Two-sided Dirac bounds for an inner electron in a screened Og atom

In the continuum in three dimensions (ħ = c = 1, unit mass), the radial Dirac equations are G′ + κG/r = (1 + E − V)F and F′ − κF/r = (1 − E + V)G, with V = −0.861/(r(1 + 0.024r)²). This is a rounded one-electron model for Z = 118, with mc² taken as 511 keV. The less singular solution is taken at r = 0. Bound the lowest level above −1 for κ = −1 (1s1/2), κ = −2 (2p3/2) and κ = 1 (2p1/2). Errors are relative to the binding energy 1 − E.

Bounds are rounded outwards (lower ones down, upper ones up). Errors come from the printed numbers.

Eliminating F shows that Q = ∫[(G′ + κG/r)²/(1 + E − V) + (1 − E + V)G²] dr vanishes on an eigenfunction. Its denominator is positive for E > −1, as V ≤ 0. Completing the square with any guess y(r) for −F/G gives Q ≥ ∫(1 + y²)(L − E)G² dr, where L = V + (1 − y² + y′ − 2κy/r)/(1 + y²). So E ≥ inf L. Since Q falls as E rises, any G with Q < 0 at a trial energy under 1 puts a level below it (Talman's minimax). Averages are taken in G². From a simple start, and with coefficients from convex optimization, each step adds the term that does best and can be rounded and proved in interval arithmetic, with near ties going to the shorter formula. A few of the others, picked by rank, are compared with it, using unrounded and uncertified optima. The tables give L at a few radii, the lower bound's error, and the time to round and prove it. Errors are measured from the middle of a validated node count's interval.

Take κ = −1 (1s1/2). As V ≥ −0.861/r, E ≥ √(1 − 0.861²) ≥ 0.508 (8.9%).
1. With y = 0.571, L = V + (0.673959 + 1.142/r)/1.326041 ≥ 0.508, tightest at r = ∞.
2. Adding 1/(5 + r) removes 92% of the error. That gain would be 99% as large with e^(−0.2r) and 13% with r/√(0.01 + r²). With y = 0.542 + 0.16/(5 + r), y′ + 2y/r = 1.084/r + 0.16(10 + r)/(r(5 + r)²) and L ≥ 0.5452, tightest at r ≈ 0.58.
3. Adding r e^(−0.2r) removes 99% of the error. That gain would be 94% as large with e^(−0.5r) and 39% with r/√(25 + r²). With y = 0.54 + 0.1538/(5 + r) + 0.00491r e^(−0.2r), y′ + 2y/r = 1.08/r + 0.1538(10 + r)/(r(5 + r)²) + 0.000982(15 − r)e^(−0.2r) and L ≥ 0.548235, tightest at r ≈ 0.27 and 1.8.
A node count gives 0.54827904 < E < 0.54827905.
step | L(0.09) | L(0.4) | L(0.99) | L(2) | L(4) | error | time
1 | 0.552 | 0.550 | 0.548 | 0.547 | 0.544 | 8.9% | 20 ms
2 | 0.5646 | 0.5458 | 0.5462 | 0.5500 | 0.5552 | 0.68% | 70 ms
3 | 0.548346 | 0.548244 | 0.548263 | 0.548242 | 0.548877 | 0.0098% | 0.1 s
G = r e^(−1.3r) has ⟨V⟩ ≈ −1.07961 and ⟨1.3²/(1.601 − V)⟩ ≈ 0.67998, whose sum is below −0.399, so E ≤ 0.601 (12%). G = r^0.51 e^(−0.86r) has ⟨V⟩ ≈ −1.412209844 and ⟨(0.49/r + 0.86)²/(1.548281 − V)⟩ ≈ 0.960490081, whose sum is below −0.451719, so E ≤ 0.548281 (0.00043%). The Schrödinger equation gives about 0.6682, rest mass included, which these bounds exclude even without the node count.

Take κ = −2 (2p3/2). As V ≥ −0.861/r, E ≥ √(1 − (0.861/2)²) ≥ 0.9025 (55%).
1. With y = 0.227, L = V + (0.948471 + 0.908/r)/1.051529 ≥ 0.9019, tightest at r = ∞.
2. Adding r/(20 + r) removes 99% of the error. That gain would be 99% as large with e^(−0.05r). With y = 0.229 − 0.0484r/(20 + r), y′ + 4y/r = 0.916/r − 0.1936(25 + r)/(20 + r)² and L ≥ 0.93677, tightest at r ≈ 3.9.
3. Adding e^(−0.1r) removes 97% of the error. That gain would be 99% as large with r e^(−0.05r). With y = 0.253 − 0.0866r/(20 + r) − 0.026504e^(−0.1r), y′ + 4y/r = 1.012/r − 0.3464(25 + r)/(20 + r)² + 0.0026504(r − 40)e^(−0.1r)/r and L ≥ 0.93719, tightest at r ≈ 2.8 and 8.2.
A node count gives 0.93720254 < E < 0.93720255.
step | L(1) | L(3) | L(5.2) | L(8.2) | L(10) | error | time
1 | 0.9444 | 0.9401 | 0.9372 | 0.9340 | 0.9323 | 56% | 20 ms
2 | 0.94150 | 0.93691 | 0.93689 | 0.93743 | 0.93773 | 0.69% | 80 ms
3 | 0.937415 | 0.937191 | 0.937199 | 0.937191 | 0.937200 | 0.020% | 0.2 s
G = r² e^(−0.46r) has ⟨V⟩ ≈ −0.1634096 and ⟨0.46²/(1.93756 − V)⟩ ≈ 0.1009661, whose sum is below −0.06244, so E ≤ 0.93756 (0.57%). G = r^1.78 e^(−0.41r) has ⟨V⟩ ≈ −0.163812613 and ⟨(0.22/r + 0.41)²/(1.9372061 − V)⟩ ≈ 0.101018681, whose sum is below −0.0627939, so E ≤ 0.9372061 (0.0057%).

Take κ = 1 (2p1/2).
1. With y = −1.24 + 1.495r/(1 + r), y′ − 2y/r = 2.48/r − 1.495(1 + 2r)/(1 + r)² and L ≥ 0.8773, tightest at r ≈ 1.3 and ∞.
2. Adding 1/(2 + r) removes 90% of the error. That gain would be 92% as large with r/(5 + r). With y = −2.3 + 2.526r/(1 + r) + 1.384/(2 + r), y′ − 2y/r = 4.6/r − 2.526(1 + 2r)/(1 + r)² − 1.384(4 + 3r)/(r(2 + r)²) and L ≥ 0.9026, tightest at r ≈ 0.65, 3.6 and ∞.
3. Adding r e^(−2r) removes 70% of the error. That gain would be 93% as large with r/(4 + r²). With y = −2.54 + 2.763r/(1 + r) + 1.6734/(2 + r) + 0.125r e^(−2r), y′ − 2y/r = 5.08/r − 2.763(1 + 2r)/(1 + r)² − 1.6734(4 + 3r)/(r(2 + r)²) − 0.125(1 + 2r)e^(−2r) and L ≥ 0.90445, tightest at r ≈ 1.5 and 4.3.
A node count gives 0.905261 < E < 0.905262.
step | L(0.3) | L(1.5) | L(3.2) | L(5.7) | L(10) | error | time
1 | 1.0855 | 0.8779 | 0.8941 | 0.9032 | 0.9047 | 30% | 0.1 s
2 | 0.9252 | 0.9058 | 0.9028 | 0.9043 | 0.9084 | 2.8% | 0.3 s
3 | 0.90488 | 0.90446 | 0.90483 | 0.90504 | 0.90864 | 0.86% | 0.4 s
G = r² e^(−0.62r) has ⟨V⟩ ≈ −0.230785 and ⟨(3/r − 0.62)²/(1.9185 − V)⟩ ≈ 0.149273, whose sum is below −0.0815, so E ≤ 0.9185 (14%). G = r^0.94 e^(−0.371r) has ⟨V⟩ ≈ −0.303457 and ⟨(1.94/r − 0.371)²/(1.9065 − V)⟩ ≈ 0.209862, whose sum is below −0.0935, so E ≤ 0.9065 (1.3%).

Without the node counts, the best bounds above put E(−2) − E(−1) between 198.732 and 198.765 keV, and E(1) − E(−2) between −16.8 and −15.6 keV, which fixes the sign of this spin–orbit splitting.